Rydberg blockade on a 17-site patch of the maple-leaf lattice, at detuning Δ = 3

17 atoms sit on a triangular grid of spacing 1 (dots are empty):
 .   1   .   .   .   .
   .   2   .   3   .
 .   4   5   6   7   .
   8   9  10  11   .
12  13   .  14  15  16
  17   .   .   .   .
A radius of 1.9 blockades 48 pairs. No such pair may be doubly excited. In units of half the Rabi frequency, H = −Σ σˣᵢ − Δk on the allowed configurations, where k counts excited atoms and Δ = 3. Bound the lowest energy E₀.

Bounds, including those on Hψ/ψ, ⟨k⟩ and the cliques' levels, are rounded outwards (lower ones down, upper ones up). Widths come from the printed bounds.

Keeping the blockade only inside the cliques {1}, {2,4,5,9}, {3,6,7,11}, {8,12,13,17}, {10,14,15}, {16} enlarges the space, which can only lower the energy. Each clique is then a superatom whose drive grows as √size, with lowest level −(3 + √(9 + 4×4))/2 = −4, −(3 + √(9 + 4×3))/2 > −3.792 and −(3 + √(9 + 4×1))/2 > −3.303, so E₀ ≥ −3×4 − 3.792 − 2×3.303 = −22.398.

Off-diagonal elements are ≤ 0, so E₀ ≥ min Hψ/ψ for any ψ > 0 (Barta). The N(k) configurations with k excitations leave at most F(k) atoms free to be excited. Take ψ = 1.3ᵏ. Then Hψ/ψ (last column) is lowest for an excited set that leaves the most free:
k | N | such a set | its free atoms | F | −k/1.3 − 3k − 1.3F ≥
0 | 1 | {} | {1…17} | 17 | −22.1
1 | 17 | {1} | {3,5…17} | 14 | −21.97
2 | 88 | {1,16} | {3,5…10,12,13,14,17} | 11 | −21.84
3 | 175 | {7,14,16} | {1,2,4,5,8,12,13,17} | 8 | −21.71
4 | 139 | {1,7,14,16} | {5,8,12,13,17} | 5 | −21.58
5 | 42 | {1,5,7,14,16} | {12,13,17} | 3 | −22.75
6 | 3 | {1,5,7,12,14,16} | {} | 0 | −22.62
So this ψ gives E₀ ≥ −22.75. From above, ψ = 5.7ᵏ weights the rows by N×32.49ᵏ, mostly k = 4 (3.0%), k = 5 (29.2%) and k = 6 (67.7%). The unrounded weights give ⟨k⟩ ≥ 5.645, so E₀ ≤ −(3 + 2/5.7)⟨k⟩ ≤ −18.91.

Now let ψ be any function of k. Barta gives E₀ ≥ −22.41 if every ratio r(k) = ψ(k+1)/ψ(k) has F(k)r(k) ≤ 22.41 − 3k − k/r(k−1). Rounding each down:
  r(0) = 22.41/17 → 1.318
  r(1) = (22.41 − 3 − 1/1.318)/14 → 1.332
  r(2) = (22.41 − 6 − 2/1.332)/11 → 1.355
  r(3) = (22.41 − 9 − 3/1.355)/8 → 1.399
  r(4) = (22.41 − 12 − 4/1.399)/5 → 1.51
  r(5) = (22.41 − 15 − 5/1.51)/3 → 1.366
and finally 22.41 − 18 − 6/1.366 ≈ 0.018 ≥ 0. This is a tridiagonal eigenproblem with squared off-diagonals (k+1)F(k) = 17, 28, 33, 32, 25, 18. Rayleigh's upper bound replaces F(k) by its mean (k+1)N(k+1)/N(k), giving 17, 2²×88/17 ≈ 20.7, 3²×175/88 ≈ 17.9, 4²×139/175 ≈ 12.7, 5²×42/139 ≈ 7.55, 6²×3/42 ≈ 2.57.

Barta's and Rayleigh's bounds, each optimized separately, with parameters counted after symmetry and widths relative to the 2.316 that driving provably gains below −18:
  ψ(k), from the two tridiagonal eigenvalues (6 parameters): [−22.4028, −18.9860], 148%
  a factor per excited atom (17 parameters): [−20.8500, −20.3154], 23%
  × a function of k (22 parameters): [−20.4663, −20.3155], 6.5%
  × a factor per free atom (36 parameters, 0.2 s): [−20.3280, −20.3160], 0.52%
  × pair factors at distance 2 in the blockade graph (87 parameters, 0.6 s): [−20.3183, −20.3160], 0.099%
  eigenvector (all 465 configurations): [−20.3161, −20.3160]

Eigenvectors also give E₀ ≥ −18.9775 at Δ = 2.75 and −21.6732 at 3.25. By concavity in Δ, the ground state's ⟨k⟩ lies between 4(20.316 − 18.9775) = 5.354 and 4(21.6732 − 20.316) = 5.4288. So a measurement finds one of the 3 maximum independent sets with probability ≥ ⟨k⟩ − 5 ≥ 0.354 (numerically 0.53).